Two-dimensional H in a harmonic well: a lower bound from the local energy, built term by term

An electron moves in the xz plane at distance r from a charge 1 fixed at the origin, and at distance ρ from the z axis. A harmonic trap centred on the origin has frequency 20 along z and 0 across. E is the ground-state energy. In atomic units
  H = −∇²/2 + V, with V = 200z² − 1/r.
A large variational calculation gives E ≈ 5.21120 (computed), and the continuum starts at 10. The task is to prove a lower bound without a basis set.

The configurations are 0 ≤ ρ ≤ r, and V = −1/r + 200r² − 200ρ². The lowest state is unique and has no nodes, so it is a function of r and ρ². With Δ = ∇², off the axis,
  |∇r|² = 1, |∇ρ|² = 1, ∇r·∇ρ = ρ/r, Δr = 1/r, Δρ = 0.

The local energy of φ = exp(−S) is
  W = Hφ/φ = V + ΔS/2 − |∇S|²/2.
For any state ψ of this form, integration by parts gives ⟨ψ|H − W|ψ⟩ = ∫|∇ψ − ψ∇φ/φ|²/2 ≥ 0, so E ≥ inf W (Barta's inequality). Here S must be finite inside the region. It may have cusps, but no kink across a line, which would add a delta function to W. W is concave in the coefficients of S, so optimizing them is a convex problem with one constraint for each configuration, and only a few constraints are active. Adding a multiple of f to S changes W at the rate Δf/2 − ∇S·∇f. It can raise the best bound by at most its coefficient times the sum of these rates, weighted by the active constraints' Lagrange multipliers. Limits are for ε → 0⁺. Where W diverges, the constraint is that its leading coefficient is not negative, and the rates are those of that coefficient. The rates use the printed coefficients. Multipliers and optimized values are only computed. The multipliers add up to 1, apart from those where W diverges, and negligible ones are left out. “Proved” means that W ≥ the bound, with its denominators cleared, was verified rigorously for all configurations by Bernstein subdivision. Proved bounds are rounded down, and the gaps and their percentages come from the bounds and E as printed.

Start with S = αr, for which
  W = (α − 2)/(2r) − α²/2 + 200r² − 200ρ².
With α = 2, E ≥ −2 is proved, which leaves a gap of 7.2 to the computed E.
At the optimum, the active constraints are:
  (1) r = 0.2, ρ = 0.2 (perpendicular to the axis): W = −α²/2 + 5α/2 − 5, multiplier 0.8
  (2) r = 1/ε, ρ = 1/ε (far away, perpendicular to the axis): W → −α²/2, multiplier 0.2
Constraint (1) lies on r = ρ, where
  W = (α − 2)/(2ρ) − α²/2.

Each new term comes from a scan of simple ones, with constants sized from the variational wave function. Every candidate in turn is added, with all the coefficients roughly optimized, and one is picked by how much of the gap it closes, with a penalty for a long Δf. The other candidates shown are sampled afterwards, favouring those that gain, but leaving out any that beat it or nearly tie. Pairs of the candidates shown are tried too, though some may be skipped. A pair is kept only if it looks clearly better than those tried that include the term picked and have no tiny coefficient. The search also tries dropping a term that it added earlier, or changing any constant in it. These tries are reported only when they are adopted.

Round 1. About 60 candidates are tried for a term βf, including these:
  f = r(r² − ρ²)/(0.1 + r), Δf = 7r/(0.1 + r) − 5ρ²/(r(0.1 + r)) − 7r²/(0.1 + r)² + 7ρ²/(0.1 + r)² + 2r³/(0.1 + r)³ − 2rρ²/(0.1 + r)³.
  f = ρ²/(1 + r), Δf = 2/(1 + r) − 5ρ²/(r(1 + r)²) + 2ρ²/(1 + r)³.
  f = rρ²/(0.3 + r), Δf = 2r/(0.3 + r) + 5ρ²/(r(0.3 + r)) − 7ρ²/(0.3 + r)² + 2rρ²/(0.3 + r)³. It makes ε²W → −2β² at r = 1/ε, ρ = 1/ε, so β = 0.
  f = ρ⁴/(1 + r)², Δf = 12ρ²/(1 + r)² − 18ρ⁴/(r(1 + r)³) + 6ρ⁴/(1 + r)⁴. It makes ε²W → −2β² at r = 1/ε, ρ = 1/ε, so β = 0.
  f = r² − ρ², Δf = 2.
  f = rρ²/(1 + r), Δf = 2r/(1 + r) + 5ρ²/(r(1 + r)) − 7ρ²/(1 + r)² + 2rρ²/(1 + r)³. It makes ε²W → −2β² at r = 1/ε, ρ = 1/ε, so β = 0.
The rates are left out, because not all their weighted sums are reliable.
With all the coefficients optimized again:
  f | best β | bound
  r(r² − ρ²)/(0.1 + r) | 8.7 | 3.8
  ρ²/(1 + r) | −4.4 | −0.8
  r² − ρ² | 6.9 | 3.1
Keep r(r² − ρ²)/(0.1 + r), so that S = αr + βr(r² − ρ²)/(0.1 + r).
With β = 8.7 and α = 2.6, E ≥ 3.78 is proved, which leaves a gap of 1.4.
At the optimum, the active constraints are:
  (1) r = 0.137, ρ = 0.137 (perpendicular to the axis): W = −α²/2 + 500α/137 + 137β/237 − 1000/137, multiplier 0.85
  (2) r = 0.335, ρ = 0 (along the axis): multiplier 0.15
Constraint (2) lies on ρ = 0, where
  W = (α − 2)/(2r) + 200r² + 7βr/(2(0.1 + r)) − 7βr²/(2(0.1 + r)²) + βr³/(0.1 + r)³ − (α + 3βr²/(0.1 + r) − βr³/(0.1 + r)²)²/2.

Round 2. About 60 candidates are tried for a term γf, including these:
  f = ρ²/r, Δf = 2/r − 3ρ²/r³.
  f = r² − ρ².
  f = r²ρ²/(0.03 + r²), Δf = 2r²/(0.03 + r²) + 12ρ²/(0.03 + r²) − 20r²ρ²/(0.03 + r²)² + 8r⁴ρ²/(0.03 + r²)³. It makes ε²W → −2γ² at r = 1/ε, ρ = 1/ε, so γ = 0.
  f = ρ²/(0.1 + r)², Δf = 2/(0.1 + r)² − 10ρ²/(r(0.1 + r)³) + 6ρ²/(0.1 + r)⁴.
  f = r²/(0.3 + r), Δf = 4/(0.3 + r) − 5r/(0.3 + r)² + 2r²/(0.3 + r)³.
  f = ρ⁴/(0.1 + r)², Δf = 12ρ²/(0.1 + r)² − 18ρ⁴/(r(0.1 + r)³) + 6ρ⁴/(0.1 + r)⁴. It makes ε²W → −2γ² at r = 1/ε, ρ = 1/ε, so γ = 0.
  f = r/(0.1 + ρ²), Δf = 1/(r(0.1 + ρ²)) − 2r/(0.1 + ρ²)² − 4ρ²/(r(0.1 + ρ²)²) + 8rρ²/(0.1 + ρ²)³.
With all the coefficients optimized again:
  f | rates at (1), (2) | weighted sum | best γ | bound
  ρ²/r | −6.2, 3.0 | −4.8 | −0.16 | 4.46
  r² − ρ² | 1, −4.1 | 0.24 | 3.2 | 4.34
  ρ²/(0.1 + r)² | −21, 5.3 | −17 | −0.059 | 4.73
  r²/(0.3 + r) | 1.6, −4.4 | 0.7 | 0.72 | 4.34
  r/(0.1 + ρ²) | −7.2, −95 | −20 | −0.028 | 4.23
Keep ρ²/(0.1 + r)², so that S = αr + βr(r² − ρ²)/(0.1 + r) + γρ²/(0.1 + r)².
With γ = −0.06, β = 8.6 and α = 2.37, E ≥ 4.72 is proved, which leaves a gap of 0.49.
At the optimum, the active constraints are:
  (1) r = 0.176, ρ = 0.176 (perpendicular to the axis): multiplier 0.53
  (2) r = 0.24, ρ = 0 (along the axis): multiplier 0.36
  (3) r = 0.043, ρ = 0 (along the axis): multiplier 0.11

Round 3. About 60 candidates are tried for a term δf, including these:
  f = ρ²/(1 + r)², Δf = 2/(1 + r)² − 10ρ²/(r(1 + r)³) + 6ρ²/(1 + r)⁴.
  f = r/(0.1 + ρ²).
  f = ln(0.3 + r), Δf = 1/(r(0.3 + r)) − 1/(0.3 + r)².
  f = r/(0.03 + ρ²), Δf = 1/(r(0.03 + ρ²)) − 2r/(0.03 + ρ²)² − 4ρ²/(r(0.03 + ρ²)²) + 8rρ²/(0.03 + ρ²)³.
  f = ρ⁴/(0.3 + r)², Δf = 12ρ²/(0.3 + r)² − 18ρ⁴/(r(0.3 + r)³) + 6ρ⁴/(0.3 + r)⁴. It makes ε²W → −2δ² at r = 1/ε, ρ = 1/ε, so δ = 0.
With all the coefficients optimized again:
  f | rates at (1), (2), (3) | weighted sum | best δ | bound
  ρ²/(1 + r)² | −0.26, 0.65, 0.92 | 0.20 | 0.32 | 4.76
  r/(0.1 + ρ²) | −8.5, −60, 85 | −17 | −0.014 | 4.89
  ln(0.3 + r) | −1.0, −8.4, 22 | −1.1 | −0.11 | 4.80
  r/(0.03 + ρ²) | 1.4, −390, 250 | −110 | −0.0010 | 4.78
Keep r/(0.1 + ρ²), so that S = αr + βr(r² − ρ²)/(0.1 + r) + γρ²/(0.1 + r)² + δr/(0.1 + ρ²).
With δ = −0.014, γ = −0.054, β = 8.88 and α = 2.47, E ≥ 4.87 is proved, which leaves a gap of 0.34.
At the optimum, the active constraints are:
  (1) r = 0.325, ρ = 0.325 (perpendicular to the axis): multiplier 0.54
  (2) r = 0.296, ρ = 0.102 (at 20° to the axis): multiplier 0.27
  (3) r = 0.054, ρ = 0.054 (perpendicular to the axis): multiplier 0.1
  (4) r = 0.037, ρ = 0 (along the axis): multiplier 0.09

Round 4. About 55 candidates are tried for a term ηf, including these:
  f = r²/(0.3 + r²), Δf = 4/(0.3 + r²) − 12r²/(0.3 + r²)² + 8r⁴/(0.3 + r²)³.
  f = ρ²/(r(0.1 + r)), Δf = 2/(r(0.1 + r)) − 3ρ²/(r³(0.1 + r)) − 3ρ²/(r²(0.1 + r)²) + 2ρ²/(r(0.1 + r)³).
  f = ρ²/(r(0.3 + r)), Δf = 2/(r(0.3 + r)) − 3ρ²/(r³(0.3 + r)) − 3ρ²/(r²(0.3 + r)²) + 2ρ²/(r(0.3 + r)³).
  f = (r² − ρ²)/(0.03 + r²), Δf = 2/(0.03 + r²) − 12r²/(0.03 + r²)² + 12ρ²/(0.03 + r²)² + 8r⁴/(0.03 + r²)³ − 8r²ρ²/(0.03 + r²)³.
With all the coefficients optimized again:
  f | rates at (1), (2), (3), (4) | weighted sum | best η | bound
  r²/(0.3 + r²) | −1.1, −5.2, 5.6, 5.9 | −0.91 | −0.14 | 4.95
  ρ²/(r(0.1 + r)) | −9.0, 8.0, −120, 200 | 3.3 | no gain (meaning under about 1% of what is left to gain)
  ρ²/(r(0.3 + r)) | −6.8, 5.1, −42, 80 | 0.71 | no gain
  (r² − ρ²)/(0.03 + r²) | 7.4, −18, 30, 18 | 3.8 | 0.016 | 4.92
Keep r²/(0.3 + r²), so that S = αr + βr(r² − ρ²)/(0.1 + r) + γρ²/(0.1 + r)² + δr/(0.1 + ρ²) + ηr²/(0.3 + r²).
With η = −0.14, δ = −0.023, γ = −0.057, β = 8.98 and α = 2.663, E ≥ 4.94 is proved, which leaves a gap of 0.27.

In all, S = 2.663r + 8.98r(r² − ρ²)/(0.1 + r) − 0.057ρ²/(0.1 + r)² − 0.023r/(0.1 + ρ²) − 0.14r²/(0.3 + r²)
gives E ≥ 4.94. The gap is 3.8% of the first one, and 5.7% of the binding energy. Optimized, all the terms give 4.95, and leaving out one that was added earlier would give:
  without r(r² − ρ²)/(0.1 + r): −0.9
  without ρ²/(0.1 + r)²: 4.26
  without r/(0.1 + ρ²): 4.75